Temple–Kato bounds from the top down for a hindered plane rotor

(a) A plane rotor has H = −d²/dθ² + V with V = −2 cos θ + (1/2) cos 2θ + 2 cos 3θ, on 2π-periodic functions and in units of its rotational constant. E₀ < E₁ < … are its levels among states odd in θ. Starting from a crude lower bound on E₂, enclose E₁ and then E₀.
(b) As in (a), with V = −2 cos θ + cos 2θ + 2 cos 3θ.

Bounds are rounded outwards (lower ones down, upper ones up), and energy variances are rounded up. Gaps and percentages come from the rounded numbers as printed.

(a) Writing ψ = f(θ) sin θ turns H into −∇² + V on f, where ∇²f = f″ + 2f′ cot θ, with weight sin²θ, and V gains the constant 1. With c = cos θ ∈ [−1, 1] and the constant 1 included, V = 8c³ + c² − 8c + 1/2.

Without V, level n is n(n + 2). Since
  V + 5/2 = 8c³ + c² − 8c + 3 = 8(c − 1/2)²(c + 1) + (1 − c)² ≥ 0
min–max gives E₂ ≥ 8 − 5/2 = 11/2.

Write η for a state's mean energy and σ² for its variance. For χ = −1/2 + c + c²/2, (H − 5)χ = 4c⁵ + 17c⁴/2 − 7c³ − 27c²/4 + 5c/2 + 5/4. Averaging over the normalized measure, ⟨cⁿ⁺²⟩/⟨cⁿ⟩ = (n + 1)/(n + 4) and odd moments vanish, so ⟨c²⟩ = 1/4, ⟨c⁴⟩ = 1/8, ⟨c⁶⟩ = 5/64, ⟨c⁸⟩ = 7/128 and ⟨c¹⁰⟩ = 21/512. Then
  ‖χ‖² = ⟨c⁴/4 + c³ + c²/2 − c + 1/4⟩ = 1/32 + 1/8 + 1/4 = 13/32
  (χ, (H − 5)χ) = ⟨2c⁷ + 33c⁶/4 + 3c⁵ − 117c⁴/8 − 2c³ + 13c²/2 − 5/8⟩ = 165/256 − 117/64 + 13/8 − 5/8 = −47/256
  ‖(H − 5)χ‖² = ⟨16c¹⁰ + 68c⁹ + 65c⁸/4 − 173c⁷ − 183c⁶/4 + 147c⁵ + 509c⁴/16 − 205c³/4 − 85c²/8 + 25c/4 + 25/16⟩ = 21/32 + 455/512 − 915/256 + 509/128 − 85/32 + 25/16 = 437/512
so η₁ = 5 + (−47/256)/(13/32) = 473/104 and σ₁² = (437/512)/(13/32) − (47/104)² < 1.9. As (H − E₁)(H − 11/2) ≥ 0, E₁ ≥ 473/104 − 1.9/(11/2 − 473/104) > 2.55.

Now E₁ ≥ 5/2 serves in Temple's inequality for the lowest level. For f = 1 + c, Hf = 8c⁴ + 9c³ − 7c² − 9c/2 + 1/2. With the same moments,
  ‖f‖² = ⟨c² + 2c + 1⟩ = 1/4 + 1 = 5/4
  (f, Hf) = ⟨8c⁵ + 17c⁴ + 2c³ − 23c²/2 − 4c + 1/2⟩ = 17/8 − 23/8 + 1/2 = −1/4
  ‖Hf‖² = ⟨64c⁸ + 144c⁷ − 31c⁶ − 198c⁵ − 24c⁴ + 72c³ + 53c²/4 − 9c/2 + 1/4⟩ = 7/2 − 155/64 − 3 + 53/16 + 1/4 = 105/64
so η = (−1/4)/(5/4) = −1/5 and σ² = (105/64)/(5/4) − (1/5)² = 509/400. Thus E₀ ≥ −1/5 − (509/400)/(5/2 + 1/5) = −145/216 > −0.68.

Since E₀ ≤ −1/5, also (H + 1/5)(H − E₁) ≥ 0, and χ gives Kato's E₁ ≤ 473/104 + 1.9/(473/104 + 1/5) < 4.95.

So −0.68 ≤ E₀ ≤ −0.20, a gap of 16% of the height above the bottom of the well (2.99). Numerically (uncertified) E₀ ≈ −0.277. On the same scale the lower bound misses it by 13%, and the upper by 2.6%. The interval 2.55 ≤ E₁ ≤ 4.95, around the numerical 4.655, is 49% of the numerical spacing. Note that η₁ ≈ 4.548 lies below E₁, so it is no upper bound.

(b) With c = cos θ ∈ [−1, 1] and the constant 1 included, V = 8c³ + 2c² − 8c.

Without V, level n is n(n + 2). Since
  V + 5/2 = 8c³ + 2c² − 8c + 5/2 = (c − 1/2)²(8c + 10) ≥ 0
min–max gives E₂ ≥ 8 − 5/2 = 11/2.

For χ = −1/2 + c + c²/2, (H − 4)χ = 4c⁵ + 9c⁴ − 6c³ − 7c² + 3c + 1. Averaging over the normalized measure, ⟨cⁿ⁺²⟩/⟨cⁿ⟩ = (n + 1)/(n + 4) and odd moments vanish, so ⟨c²⟩ = 1/4, ⟨c⁴⟩ = 1/8, ⟨c⁶⟩ = 5/64, ⟨c⁸⟩ = 7/128 and ⟨c¹⁰⟩ = 21/512. Then
  ‖χ‖² = ⟨c⁴/4 + c³ + c²/2 − c + 1/4⟩ = 1/32 + 1/8 + 1/4 = 13/32
  (χ, (H − 4)χ) = ⟨2c⁷ + 17c⁶/2 + 4c⁵ − 14c⁴ − 5c³/2 + 7c² − c/2 − 1/2⟩ = 85/128 − 7/4 + 7/4 − 1/2 = 21/128
  ‖(H − 4)χ‖² = ⟨16c¹⁰ + 72c⁹ + 33c⁸ − 164c⁷ − 66c⁶ + 146c⁵ + 31c⁴ − 54c³ − 5c² + 6c + 1⟩ = 21/32 + 231/128 − 165/32 + 31/8 − 5/4 + 1 = 119/128
so η₁ = 4 + (21/128)/(13/32) = 229/52 and σ₁² = (119/128)/(13/32) − (21/52)² = 5747/2704. As (H − E₁)(H − 11/2) ≥ 0, E₁ ≥ 229/52 − (5747/2704)/(11/2 − 229/52) = 281/114 > 2.46.

Now E₁ ≥ 12/5 serves in Temple's inequality for the lowest level. For f = 1 + c, Hf = 8c⁴ + 10c³ − 6c² − 5c. With the same moments,
  ‖f‖² = ⟨c² + 2c + 1⟩ = 1/4 + 1 = 5/4
  (f, Hf) = ⟨8c⁵ + 18c⁴ + 4c³ − 11c² − 5c⟩ = 9/4 − 11/4 = −1/2
  ‖Hf‖² = ⟨64c⁸ + 160c⁷ + 4c⁶ − 200c⁵ − 64c⁴ + 60c³ + 25c²⟩ = 7/2 + 5/16 − 8 + 25/4 = 33/16
so η = (−1/2)/(5/4) = −2/5 and σ² = (33/16)/(5/4) − (2/5)² = 149/100. Thus E₀ ≥ −2/5 − (149/100)/(12/5 + 2/5) = −261/280 > −0.94.

Since E₀ ≤ −2/5, also (H + 2/5)(H − E₁) ≥ 0, and χ gives Kato's E₁ ≤ 229/52 + (5747/2704)/(229/52 + 2/5) = 6053/1249 < 4.85.

So −0.94 ≤ E₀ ≤ −0.40, a gap of 18% of the height above the bottom of the well (3.01). Numerically (uncertified) E₀ ≈ −0.494. On the same scale the lower bound misses it by 15%, and the upper by 3.1%. The interval 2.46 ≤ E₁ ≤ 4.85, around the numerical 4.567, is 47% of the numerical spacing. Note that η₁ ≈ 4.404 lies below E₁, so it is no upper bound.